Quantum free energy of a double well coupled to two oscillators at T = 1/2

With ħ and Boltzmann's constant 1, H = (p_x² + p_y² + p_z²)/2 + V on the whole of space, and V = −2x² + (−(1/2)x + z)² + (1/2)(−(1/4)x + y)² + (1/4)x⁴. Bound F = −T ln Z, where Z = tr e^(−H/T).

Bounds are rounded outwards (lower ones down, upper ones up), and the gaps between them come from the printed numbers, unless stated otherwise.

Expanded, V = (1/4)x⁴ − (55/32)x² − (1/4)xy − xz + (1/2)y² + z².

Take a Gaussian state centred at (37/20, 19/40, 37/40) with covariances [1/5, 1/40, 1/20; 1/40, 13/20, 0; 1/20, 0, 17/40] in position and [4/3, 0, −1/9; 0, 2/3, 0; −1/9, 0, 7/9] in momentum. By Wick, ⟨x⁴⟩ ≈ 15.940506, ⟨x²⟩ ≈ 3.6225, ⟨xy⟩ ≈ 0.90375, ⟨xz⟩ ≈ 1.76125, ⟨y²⟩ ≈ 0.875625 and ⟨z²⟩ ≈ 1.280625, so ⟨H⟩ ≈ 1.388889 + 3.985127 − 6.226172 − 0.225938 − 1.761250 + 0.437813 + 1.280625 ≈ −1.120906. The covariances' product has eigenvalues (n + ½)² = 0.25342542, 0.32951169, 0.43650733, and those Bose occupations give the entropy S = Σ[(n + 1)ln(n + 1) − n ln n] ≈ 0.758979. Any state has ⟨H⟩ − TS ≥ F (Gibbs–Bogoliubov), so F ≤ −1.5003.

Oscillator states |n,m,l⟩ of frequencies 19/7, 1 and 10/7 about (13/7, 3/7, 6/7) have ⟨H⟩ ≈ 0.05090028n² + 2.680834n + m + 1.414286l − 1.370794, whose lowest values are −1.371, −0.371, 0.043, 0.629, 1.043, 1.361, 1.458. By Peierls's inequality their Boltzmann factors sum to at most Z, so all those with n, m, l ≤ 9 together give F ≤ −1.4760.

From below, V = (79/224)x² − (1/4)xy − xz + (1/2)y² + z² − 841/196 + P with P = (1/4)(x² − 29/7)² ≥ 0. Dropping P lowers every level, and leaves a harmonic well with floor −841/196, Hessian [79/112, −1/4, −1; −1/4, 1, 0; −1, 0, 2] and ω² = 0.10708, 1.04506, 2.55321. The floor plus Σ T ln(2 sinh(ω/2T)), about −4.2908 − 0.2031 + 0.4418 + 0.7780, gives F ≥ −3.2741.

Another split, picked for its gap in a larger basis, is V = (41/32)x² − (1/4)xy − xz + (1/2)y² + z² − 9 + P with P = (1/4)(x² − 6)². Now keep P, and let Π project on the harmonic well's states of few quanta. The levels of ΠHΠ bound F from above. Replacing P by the smaller PΠ(ΠPΠ)⁻¹ΠP (Bazley–Fox) bounds it from below, and changes only finitely many harmonic levels, so the rest sum exactly. Gaps are relative to the estimated mean energy above V's minimum, Δ ≈ 2.86.
quanta | states | F ≥ | F ≤ | gap/Δ | time
1 | 4 | −5.682 | 0.470 | 215% | <0.01 s
2 | 10 | −4.817 | −0.379 | 155% | 0.01 s
3 | 20 | −3.940 | −1.029 | 102% | 0.02 s
4 | 35 | −3.092 | −1.478 | 56% | 0.02 s
6 | 84 | −2.013 | −1.812 | 7.0% | 0.08 s
8 | 165 | −1.887 | −1.849 | 1.3% | 0.3 s
11 | 364 | −1.8743 | −1.8707 | 0.13% | 1 s
14 | 680 | −1.87342 | −1.87302 | 0.014% | 5 s
With 165 states the first levels lie in [−1.43, −1.40], [−1.42, −1.38], [−0.44, −0.38], [−0.44, −0.38], [−0.11, −0.05], [−0.09, −0.02], [0.53, 0.61]. With the first split, 84 states would leave an unrounded gap of 31% of Δ. That split's harmonic bound beats the first row's lower bound.

These are the bounds on F over a range of temperatures, with each simple method's parameters chosen anew.
T | harmonic: F ≥ | 680 states | Gaussian: F ≤ | Peierls: F ≤
1 | −4.706 | [−2.970, −2.966] | −2.214 | −2.172
1/2 | −3.275 | [−1.874, −1.873] | −1.500 | −1.476
1/4 | −2.851 | [−1.593, −1.592] | −1.395 | −1.381
1/8 | −2.724 | [−1.500, −1.499] | −1.390 | −1.376